Relaxation rate of a birth–death process with inflow

A count n = 0, 1, 2, … rises by one at rate b(n) = 16 (inflow) and falls by one at rate d(n) = 0.1n(n + 5) + 40n/(n² + 25) (recombination with an excess partner + substrate-inhibited removal). Bound the generator's gap Δ, with no cut-off on n.

Bounds are rounded outwards (lower ones down, upper ones up), and the constant B in Hardy's inequality is rounded up. Percentages come from the printed bounds.

For any observable f, the differences f(n+1) − f(n) decay under a tridiagonal matrix whose row n is −d(n), a(n) = b(n) + d(n+1), −b(n+1). Constants drop out, so its lowest level is Δ. A positive trial vector with successive ratios v(n) gives Chen's Barta-type bound Δ ≥ inf κ(n), κ = a(n) − d(n)/v(n−1) − b(n+1)v(n).
With v = 1, κ = (n⁵ + 5n⁴ + 57n³ + 3n² + 600n + 6950)/[5(n² + 25)(n² + 2n + 26)], and runs 139/65, 2.02, 873/493, 1.57, 307/205, 468/305, 1.65, …. Its least value is at n = 4, so Δ ≥ 307/205.

From π(n+1)/π(n) = b(n)/d(n+1), the equilibrium π runs 0.00021, 0.0016, 0.0061, 0.016, 0.035, 0.063, 0.095, 0.125, 0.143, 0.143, 0.125, 0.097, 0.067, 0.041, 0.023, 0.011, 0.0050, 0.0020, …, with median 9. Hardy's inequality gives Δ ≥ 1/(4B), where B is the largest product of a tail's probability and the resistance Σ1/(πb) between it and the median. From the unrounded π, the largest on each side are 0.2172 × 1.597 for n ≤ 6 and 0.1500 × 1.578 for n ≥ 12. So Δ ≥ 1/(4 × 0.347) ≥ 0.720.

To force κ ≥ x, take p(n) = b(n+1)v(n) from the pivots p(n) = a(n) − x − b(n)d(n)/p(n−1). Long values of b, d and a are shown to five digits, but used unrounded:
n | b | d | a | p at x = 2.08, rounded down | at 2.09, up
0 | 16 | 0 | 1179/65 | 16.058 | 16.049
1 | 16 | 139/65 | 2923/145 | 15.947 | 15.937
2 | 16 | 603/145 | 1864/85 | 15.676 | 15.665
3 | 16 | 504/85 | 4818/205 | 15.37 | 15.357
4 | 16 | 1538/205 | 25 | 15.11 | 15.094
5 | 16 | 9 | 8093/305 | 14.924 | 14.905
6 | 16 | 3213/305 | 5214/185 | 14.809 | 14.786
7 | 16 | 2254/185 | 29.996 | 14.751 | 14.722
8 | 16 | 6228/445 | 8479/265 | 14.735 | 14.696
9 | 16 | 4239/265 | 34.2 | 14.75 | 14.695
10 | 16 | 18.2 | 36.614 | 14.791 | 14.708
11 | 16 | 7524/365 | 39.240 | 14.861 | 14.726
12 | 16 | 23.240 | 42.080 | 14.978 | 14.74
13 | 16 | 26.080 | 45.134 | 15.193 | 14.735
14 | 16 | 29.134 | 48.4 | 15.638 | 14.675
15 | 16 | 32.4 | 51.878 | 16.647 | 14.463
16 | 16 | 35.878 | 55.566 | – | 13.786
17 | 16 | 39.566 | 59.463 | – | 11.454
18 | 16 | 43.463 | 63.569 | – | 0.76575
19 | 16 | 47.569 | 1154/17 | – | −928.13
As p(15) ≥ b(16), continue with v = 1. Then κ(16 + j) − 2.08 ≥ (5j⁵ + 373j⁴ + 11253j³ + 169379j² + 1251056j + 3547062)/[25(j² + 34j + 314)(j² + 32j + 281)] ≥ 0, so Δ ≥ 2.08. The pivot −928.13 shows that a finite block has a level at or below 2.09, so Δ ≤ 2.09.

The same two tests, with x optimized:
pivots kept | tail v | Δ ≥ | Δ ≤ | width over the best upper bound | seconds
3 | 1 | 1.49 | 10.2 | 417% | 0.2
7 | 1 | 1.59 | 4.57 | 143% | 0.2
10 | 1 | 1.85 | 3.00 | 55% | 0.2
13 | 1 | 2.037 | 2.32 | 14% | 0.2
16 | 1 | 2.0834 | 2.119 | 1.7% | 0.2
20 | 1 | 2.08785 | 2.08841 | 0.027% | 0.2
23 | 1 | 2.08790 | 2.08792 | <0.001% | 0.2

So 2.08790 ≤ Δ ≤ 2.08792, a width of under 0.001% of the upper bound. Hardy reaches 34% of that bound, and v = 1 reaches 72%. The test function n has ⟨b⟩/Var n ≈ 16.0/7.49, about 1.02 times that bound (uncertified).